The electron repulsion of disulfane from energy bounds alone

Disulfane, HSSH, is a chain H–S–S–H with dihedral angle τ (0° is cis), with its middle bond along z. It has S–H = 1.36 Å, S–S = 2.10 Å, ∠HSS = 98° and τ = 90°. Ĥ is the Coulomb Hamiltonian of 12 electrons (22 more are frozen) in 9 orbitals: 6b² 7a² 7b² 8a² 8b² 9a² of Hartree–Fock (RHF) in cc-pVDZ, and the 3 virtual combinations closest to the STO-3G space. Its rounded integrals define a finite-basis problem, not the continuum one. Energies are in mEh, with totals counted from E(RHF) = −796.223 Eh. The Fock levels are 6b −886 (79% on S), 7a −590 (65% on S), 7b −546 (76% on S), 8a −473 (100% on S), 8b −385 (95% on S), 9a −382 (96% on S), 9b 221 (100% on S), 10a 388 and 10b 391 (51% on H). Percentages are uncertified weights of orbitals on sets of like atoms and, below, of vectors in excitations i → a of the RHF determinant (only the largest are listed).

ψ is the lowest of 1280 ¹A states (in C₂), and A is the electron repulsion, Σ1/r_ij over pairs of the 12 active electrons (in Eh). Operators are projected on these states. Enclose ⟨A⟩ in ψ from the concavity of the lowest energy of Ĥ + λA, using a sharp floor under the second level and these trial states, found anew at each λ in fixed orbitals: Ritz vectors in the Hartree–Fock determinant's Krylov spaces. Bounds are rounded outwards. Widths are taken from the printed bounds; other table entries, intermediate steps and diagnostics use unrounded values.

As exceptions, the worked example's bounds on ⟨A⟩, its δ, each λ* and ratios quoted in the text come from the printed numbers. The Ritz bound U is rounded up, and Temple's L down.

The RHF value is 20.5. A's spectrum lies between A₋ = 19.05 and A₊ = 23.58. With ψ as a trial state, the lowest ¹A level of Ĥ + λ(A − 20.51) obeys E₀(λ) ≤ E₀(0) + λ(⟨A⟩ − 20.51). So ⟨A⟩ is enclosed by a Ritz bound U ≥ E₀(0) and Temple's L = E − σ²/(β − E) ≤ E₀(±λ), where E and σ are a trial state's mean energy and spread. β is the second level (at λ = 0, 92% 8b → 9b) rounded down, and is proved by an untimed Cholesky factorization after lifting the lowest state. λ is in mEh per Eh.

Krylov 4 (4 functions) has U = −47.30. At λ = 50, L = −53.133 − 19.558²/(239 + 53.133) ≈ −54.45, so ⟨A⟩ ≥ 20.51 + (−54.45 + 47.30)/50 ≈ 20.36. At λ = −50, L = −44.817 − 18.453²/(210 + 44.817) ≈ −46.16, so ⟨A⟩ ≤ 20.51 + (−47.30 + 46.16)/50 ≈ 20.49.
λ | E | σ | β | L | ⟨A⟩
−200 | −59.72 | 26.1 | 140 | −63.13 | ≤ 20.59
−100 | −45.90 | 20.1 | 191 | −47.61 | ≤ 20.52
−50 | −44.82 | 18.5 | 210 | −46.16 | ≤ 20.49
−20 | −45.90 | 18.1 | 220 | −47.14 | ≤ 20.51
−10 | −46.53 | 18.2 | 223 | −47.76 | ≤ 20.56
0 | −47.30 | 18.2 | 226 | −48.53 | –
10 | −48.21 | 18.4 | 229 | −49.43 | ≥ 20.29
20 | −49.25 | 18.6 | 232 | −50.48 | ≥ 20.35
50 | −53.13 | 19.6 | 239 | −54.45 | ≥ 20.36
100 | −62.09 | 22.1 | 248 | −63.67 | ≥ 20.34
200 | −88.56 | 29.3 | 257 | −91.06 | ≥ 20.29

Summed over excited states, the uncertified curvature −E₀″(0) is χ = 2×0.223²/712 (35% 8a 9a → 9b²) + 2×0.395²/719 (52% 7a → 10a) + 2×0.162²/748 (25% 8a 8b → 9b 10a) + 2×0.361²/911 (44% 6b → 10b) + … ≈ 0.00135. If the uncertainty δ = U − L(0) = 1.23 and χ stayed constant, ±λ would give a width of 2δ/λ + χλ, which is least, 0.12, at λ* = √(2.46/0.00135) ≈ 43. Of the actual 0.13, rounding aside, about 56% comes from curvature, 36% from the errors of L and the rest from the error of U.

For each trial space, trying round λ in a range set by λ*, the excitation gap and A's spread, and with the width in units of 0.0795, the distance from RHF's 20.5054 to the uncertified true 20.4259:
trial | dimension | ms each | δ | λ* | best λ tried | lower | upper | width
RHF | 1 | <0.1 | 250 | 610 | ±200 | A₋ | 22.8 | 47
Krylov 2 | 2 | 4 | 22 | 180 | 200, −100 | 20.09 | 20.75 | 8.3
Krylov 4 | 4 | 8 | 1.2 | 43 | ±50 | 20.36 | 20.49 | 1.6
Krylov 6 | 6 | 12 | 0.12 | 13 | ±10 | 20.407 | 20.445 | 0.48
Krylov 8 | 8 | 16 | 0.017 | 5.0 | ±5 | 20.419 | 20.433 | 0.18
Krylov 12 | 12 | 23 | 0.00012 | 0.42 | ±0.5 | 20.4253 | 20.4266 | 0.016

From Krylov 4 to Krylov 12, δ shrinks 10000-fold and the width 100-fold. The RHF value, 20.50545, is first excluded by Krylov 4, and Krylov 12 proves that correlation in this space lowers ⟨A⟩ by 0.0788 to 0.0802 Eh.

Varying S–S, with new orbitals but λ kept near its best value above, Krylov 12 gives:
S–S | RHF value | β − U | δ | λ | lower | upper
1.80 Å | 21.288 | 398 | 3.2×10⁻⁵ | ±0.2 | 21.21206 | 21.21269
2.10 Å | 20.505 | 274 | 0.00012 | ±0.5 | 20.4253 | 20.4266
2.50 Å | 19.575 | 150 | 0.0017 | ±2 | 19.4863 | 19.4905
2.80 Å | 18.952 | 97 | 0.0099 | ±2 | 18.855 | 18.868
3.40 Å | 17.928 | 48 | 0.070 | ±2 | 17.805 | 17.878

So ⟨A⟩ falls at each step from 1.80 Å to 3.40 Å.